A lower bound worked in full for FCC, (3e, 3o)

The model geometry is Cs, with these bond lengths in Å: C1–C2 1.27; C2–F 1.26. Angle: F–C2–C1 161°. H is the Coulomb Hamiltonian of 3 electrons in the 3 natural orbitals of a ²A′ CASSCF/def2-SVP solution, with 9 inner orbitals (8 a′, 1 a″) kept full.

Orbitals (Cs labels; main atomic weights):
1 (a″): π(C1–C2); C1 2p 52%, C2 2p 46%
2 (a′): on C1; C1 2p 60%, C1 2s 35%
3 (a″): π*(C1–C2); C2 2p 49%, C1 2p 48%

With E_pq = Σ_σ a†_pσ a_qσ, and leaving out the constant energy of the nuclei and inner orbitals, H = Σ h_pq E_pq + ½ Σ (pq|rs)(E_pq E_rs − δ_qr E_ps). The integrals below, rounded to whole millihartrees (mEh), define this finite model, whose lower bounds say nothing about the continuum. Those not related to them by permutation symmetry are zero.
h₁₁ = −1317, h₂₂ = −1419, h₃₃ = −991, h₁₃ = 107
(11|11) = 481, (22|22) = 631, (33|33) = 512, (11|22) = 425, (11|33) = 483, (22|33) = 454
(12|12) = 27, (13|13) = 142, (23|23) = 45
(11|13) = −4, (12|23) = −28, (13|22) = −118, (13|33) = −1

Enclose its lowest doublet energy E by a trial state and a certificate short enough to check.

Energy bounds are rounded outwards (lower ones down, upper ones up), and floors on eigenvalues and the certificate's constant are rounded down. Gaps come from the printed energies.

The determinant Φ with occupations |210⟩ has E₀ = 2h₁₁ + h₂₂ + (11|11) + 2(11|22) − (12|12) = −2749. These orthogonal functions have its spin:
E₃₁²Φ/2, with coupling to Φ (13|13) = 142, lies −2h₁₁ + 2h₃₃ − (11|11) + (33|33) − 2(11|22) + 2(22|33) + (12|12) − (23|23) = 723 above it
E₃₂E₂₁Φ, with squared norm 2 and coupling to Φ h₁₃ + (11|13) + (12|23) + (13|22) = −43
On Φ and these, H − E₀ has the lower triangle [0; 142, 723; −43, 44, 689]. The coefficients 1, −0.19, 0.07 give E ≤ −2749 − 31.674/1.0459 ≤ −2779.28. Full CI, which is numerically exact, gives E ≤ −2781.084, so the correlation energy E₀ − E is 32.084 mEh.

On 3 electrons, H is a sum over pairs of K = (h + h′)/2 + v, where h and h′ act on the pair's two electrons and v is their repulsion. A doublet has on average 1.5 singlet and 1.5 triplet pairs. Each costs at least K's lowest eigenvalue for its spin (the D condition). The normalized pair 11 has 2×(−1317)/2 + 481 = −836.0, and 12 has (−1317 − 1419)/2 + 425 ± 27. Here are K's blocks, as rounded lower triangles, each with a floor on its eigenvalues that was proved by exact elimination.
Singlet 11, 13, 22, 33: [−836.0; 70.0, −529.0; 27.0, −39.6, −788.0; 142.0, 74.2, 45.0, −479.0] ≥ −893.6
Singlet 12, 23: [−916.0; −92.5, −706.0] ≥ −951.0
Triplet 12, 23: [−970.0; 36.5, −796.0] ≥ −977.4
Triplet 13: −813.0
So E ≥ −1.5×951.0 − 1.5×977.4 = −2892.6, a gap of 348% of the correlation energy.

Holes give the Q condition. The full shell has the Fock elements F₁₁ = −1317 + 481 + 2×425 − 27 + 2×483 − 142 = 811, F₂₂ = −1419 + 631 + 2×425 − 27 + 2×454 − 45 = 898, F₃₃ = −991 + 512 + 2×483 − 142 + 2×454 − 45 = 1208 and F₁₃ = −106, and the energy tr(h + F) = −810. Its 3 holes have −F for h and the same repulsion, and form 1.5 singlet and 1.5 triplet pairs.
Singlet 11, 13, 22, 33: [−330.0; 69.3, −384.5; 27.0, −39.6, −267.0; 142.0, 73.5, 45.0, −696.0] ≥ −754.3
Singlet 12, 23: [−402.5; −93.0, −554.0] ≥ −598.2
Triplet 12, 23: [−456.5; 37.0, −644.0] ≥ −651.1
Triplet 13: −668.5
So E ≥ −810 − 1.5×754.3 − 1.5×668.5 = −2944.2, a gap of 508%.

Subtracting squares first does better. Let γ_pq = ⟨E_pq⟩ and Γ_pq,rs = Σ_στ ⟨a†_pσ a†_qτ a_sτ a_rσ⟩ = Γ_qp,sr = Γ_rs,pq in a real state, so that ⟨H⟩ = Σ h_pq γ_pq + ½ Σ (pr|qs) Γ_pq,rs. ‖B‖² is ⟨B†B⟩ summed over any spin components, P†_pq = a†_p↑a†_q↓ + a†_q↑a†_p↓ (one term if p = q), and σ_pq = a†_p σ a_q with Pauli's matrices.
s₁ = ‖P†₁₁ + 0.32P†₁₃ + 0.2P†₃₃‖² = 1.2448 − 1.1024γ₁₁ − 0.1424γ₃₃ − 0.768γ₁₃ + 0.5Γ₁₁,₁₁ + 0.1024Γ₁₃,₁₃ + 0.1024Γ₁₃,₃₁ + 0.02Γ₃₃,₃₃ + 0.64Γ₁₁,₁₃ + 0.2Γ₁₁,₃₃ + 0.128Γ₁₃,₃₃
s₂ = ‖σ₁₃ − 0.21σ₁₁ − 0.19σ₃₁ + 0.14σ₂₂‖² = 0.2406γ₁₁ + 0.0588γ₂₂ + 3γ₃₃ − 1.26γ₁₃ − 0.1323Γ₁₁,₁₁ + 0.0588Γ₁₂,₁₂ + 0.1176Γ₁₂,₂₁ − 2.0722Γ₁₃,₁₃ − 1.0361Γ₁₃,₃₁ − 0.0588Γ₂₂,₂₂ + 1.0206Γ₁₁,₁₃ + 1.14Γ₁₁,₃₃ − 0.4536Γ₁₂,₂₃ − 0.2268Γ₁₂,₃₂
s₃ = ‖P†₂₂ + 0.14P†₁₁ + 0.05P†₃₃‖² = 1.0221 − 0.0196γ₁₁ − γ₂₂ − 0.0025γ₃₃ + 0.0098Γ₁₁,₁₁ + 0.5Γ₂₂,₂₂ + 0.00125Γ₃₃,₃₃ + 0.14Γ₁₁,₂₂ + 0.007Γ₁₁,₃₃ + 0.05Γ₂₂,₃₃

In ⟨H⟩ − 98.3s₁ − 87.4s₂ − 129.5s₃, these coefficients change:
constant: −1.2448×98.3 − 1.0221×129.5 ≥ −254.73
γ₁₁: −1317 + 1.1024×98.3 − 0.2406×87.4 + 0.0196×129.5 ≈ −1227.12
γ₂₂: −1419 − 0.0588×87.4 + 129.5 ≈ −1294.64
γ₃₃: −991 + 0.1424×98.3 − 3×87.4 + 0.0025×129.5 ≈ −1238.88
γ₁₃: 214 + 0.768×98.3 + 1.26×87.4 ≈ 399.62
Γ₁₁,₁₁: 240.5 − 0.5×98.3 + 0.1323×87.4 − 0.0098×129.5 ≈ 201.64
Γ₁₂,₁₂: 425 − 0.0588×87.4 ≈ 419.86
Γ₁₂,₂₁: 27 − 0.1176×87.4 ≈ 16.72
Γ₁₃,₁₃: 483 − 0.1024×98.3 + 2.0722×87.4 ≈ 654.04
Γ₁₃,₃₁: 142 − 0.1024×98.3 + 1.0361×87.4 ≈ 222.49
Γ₂₂,₂₂: 315.5 + 0.0588×87.4 − 0.5×129.5 ≈ 255.89
Γ₃₃,₃₃: 256 − 0.02×98.3 − 0.00125×129.5 ≈ 253.87
Γ₁₁,₁₃: −8 − 0.64×98.3 − 1.0206×87.4 ≈ −160.11
Γ₁₁,₂₂: 27 − 0.14×129.5 = 8.87
Γ₁₁,₃₃: 142 − 0.2×98.3 − 1.14×87.4 − 0.007×129.5 ≈ 21.8
Γ₁₂,₂₃: −56 + 0.4536×87.4 ≈ −16.36
Γ₁₂,₃₂: −236 + 0.2268×87.4 ≈ −216.18
Γ₁₃,₃₃: −2 − 0.128×98.3 ≈ −14.58
Γ₂₂,₃₃: 45 − 0.05×129.5 ≈ 38.53
Sharing each, unrounded, among its equal moments gives new integrals, and a new K.
Singlet 11, 13, 22, 33: [−823.84; 28.07, −356.47; 8.87, −39.60, −782.86; 21.80, 130.98, 38.53, −731.13] ≥ −828.72
Singlet 12, 23: [−824.30; −16.36, −767.76] ≥ −828.70
Triplet 12, 23: [−857.74; 0.01, −857.76] ≥ −857.77
Triplet 13: at least −801.45
So E ≥ −254.73 − 1.5×828.72 − 1.5×857.77 ≥ −2784.47, a gap of 11%, and with the short trial state −2784.47 ≤ E ≤ −2779.28.

What each square buys, with the weights optimized afresh each time:
square | E ≥ with those up to it | E ≥ with all but it
s₁ | −2805.1 | −2808.1
s₂ | −2796.3 | −2805.1
s₃ | −2784.5 | −2796.3

A semidefinite program over all squares of aa, a†a† and a†a (DQG) certifies −2783.63 (a gap of 7.9%, in 0.01 s). Adding T1 and T2′, the sums of two squares of cubic operators whose three-electron terms cancel, gives −2781.085 (exact but for rounding).